Free energy of the spin-½ XY antiferromagnet in a field on the dice lattice with two types of bond at T = 2

The infinite dice lattice has sites A, B and C in each cell (x,y). With a bare letter meaning cell 0, the bonds of type 1 are the translates of A–B, A–B(−1,0), B–C and B–C(−1,0); those of type 2 are the translates of A–B(0,−1) and B–C(0,−1). Each site has Pauli matrices X, Y, Z, and H is the sum of XᵢXⱼ + YᵢYⱼ over bonds of type 1, (1/2) XᵢXⱼ + (1/2) YᵢYⱼ over bonds of type 2 and −2 Zᵢ over sites. Bound f = −T ln tr e^(−H/T) per site.

Bounds are rounded outwards (lower ones down, upper ones up). Gaps and their scale Δ come from the printed numbers, and Δ is rounded up.

Cover the lattice with copies of a tile of N sites. The product of their Gibbs states gives Nf ≤ −T ln tr e^(−H_tile/T) + ⟨cut bonds⟩ (Gibbs–Bogoliubov).

The tile 1 = A, 2 = B, 3 = C has these levels, with Sᶻ = ΣZᵢ/2.
Sᶻ = ±1/2: on ↑↑↓, ↑↓↑, ↓↑↑, [0, 2, 0; 2, 0, 2; 0, 2, 0] gives −2√2, 0, 2√2
Sᶻ = ±3/2: 0
These are without the field, which adds −4 Sᶻ.
The trace is e^(3) + e^(2.414) + e^(1) + e^(0.414) + e^(−0.41) + … ≈ 36.666, and the cut bonds average zero, so f ≤ −2.4012.

These are the bounds from the tiles found to keep the most squared coupling, with times that leave out that search.
N | bonds kept | f ≤ | time
3 | 2 of 6 | −2.4012 | 0.01 s
6 | 6 of 12 | −2.4936 | 0.01 s
9 | 10 of 18 | −2.5230 | 0.04 s
12 | 14 of 24 | −2.5388 | 2 s

Now order the sites by y, then x, then letter. Give each a shield, a few earlier sites, and let h be its bonds to earlier sites plus its field. By strong subadditivity, f is at least the mean over sites of ⟨h⟩ − T[S(site and shield) − S(shield)]. Each term alone is at least −T ln λmax(R), where R is e^(−h/T) traced over the site.
A has the earlier neighbours B(−1,0), B(0,−1), and R has eigenvalues 3.232, 3.651, 4.140, 4.559. Its shield then grows by C(−1,0), C(0,−1), B(1,−1).
B has the earlier neighbours A, C(−1,0), C(0,−1), and R has eigenvalues 3.189, 3.283, 3.806, 4.197, 4.366, 5.120, 6.524, 6.795. Its shield then grows by B(1,−1), C(1,−1).
C has the earlier neighbour B, and R has eigenvalues 3.528, 3.914. Its shield then grows by C(1,−1), B(2,−1), B(1,−1), C(2,−1).
So −(2/3) ln(4.559 × 6.795 × 3.914) gives f ≥ −3.20. The Markov entropy decomposition instead minimizes that mean over density matrices that agree wherever their images under H's symmetries overlap, with shields grown to k sites. Its gap to the best tiling's f ≤ −2.5388 is given relative to Δ = 1.31, the most that the best lower bound lets f lie below −T ln 2.
k | unknown averages | f ≥ | gap/Δ | time
1 | 44 | −2.8185 | 21% | 0.3 s
2 | 50 | −2.7822 | 19% | 0.2 s
3 | 98 | −2.7592 | 17% | 0.3 s
4 | 334 | −2.7073 | 13% | 1 s
5 | 1377 | −2.6957 | 12% | 12 s

These are some uncertified averages in the density matrices that attain those bounds, with a dash where none of them holds the sites.
average | k = 1 | k = 2 | k = 5
⟨XX⟩ on A, B | −0.379 | −0.371 | −0.342
⟨XX⟩ on A, B(0,−1) | −0.349 | −0.306 | −0.218
⟨Z⟩ on A | 0.533 | 0.554 | 0.579
⟨Z⟩ on B | 0.394 | 0.393 | 0.419
⟨XX⟩ on B(−1,0), B(0,−1) | 0.484 | 0.453 | 0.195
⟨XX⟩ on A, C(−1,0) | 0.389 | 0.362 | 0.224
⟨XX⟩ on A, C(0,−1) | 0.384 | 0.317 | 0.169
⟨XX⟩ on C(−1,0), C(0,−1) | 0.384 | 0.248 | 0.131
⟨XX⟩ on B, C(1,−1) | – | −0.379 | −0.177

For comparison, the high-temperature series −T ln 2 − (7/2)T⁻¹ + (187/24)T⁻³ is no bound. It is set beside the bounds on f here.
T | k = 3 ≥ | tiles ≤ | series
8 | −6.002 | −5.929 | −5.967
4 | −3.616 | −3.483 | −3.526
2 | −2.760 | −2.538 | −2.162
1 | −2.572 | −2.252 | 3.599
1/2 | −2.587 | −2.173 | 54.987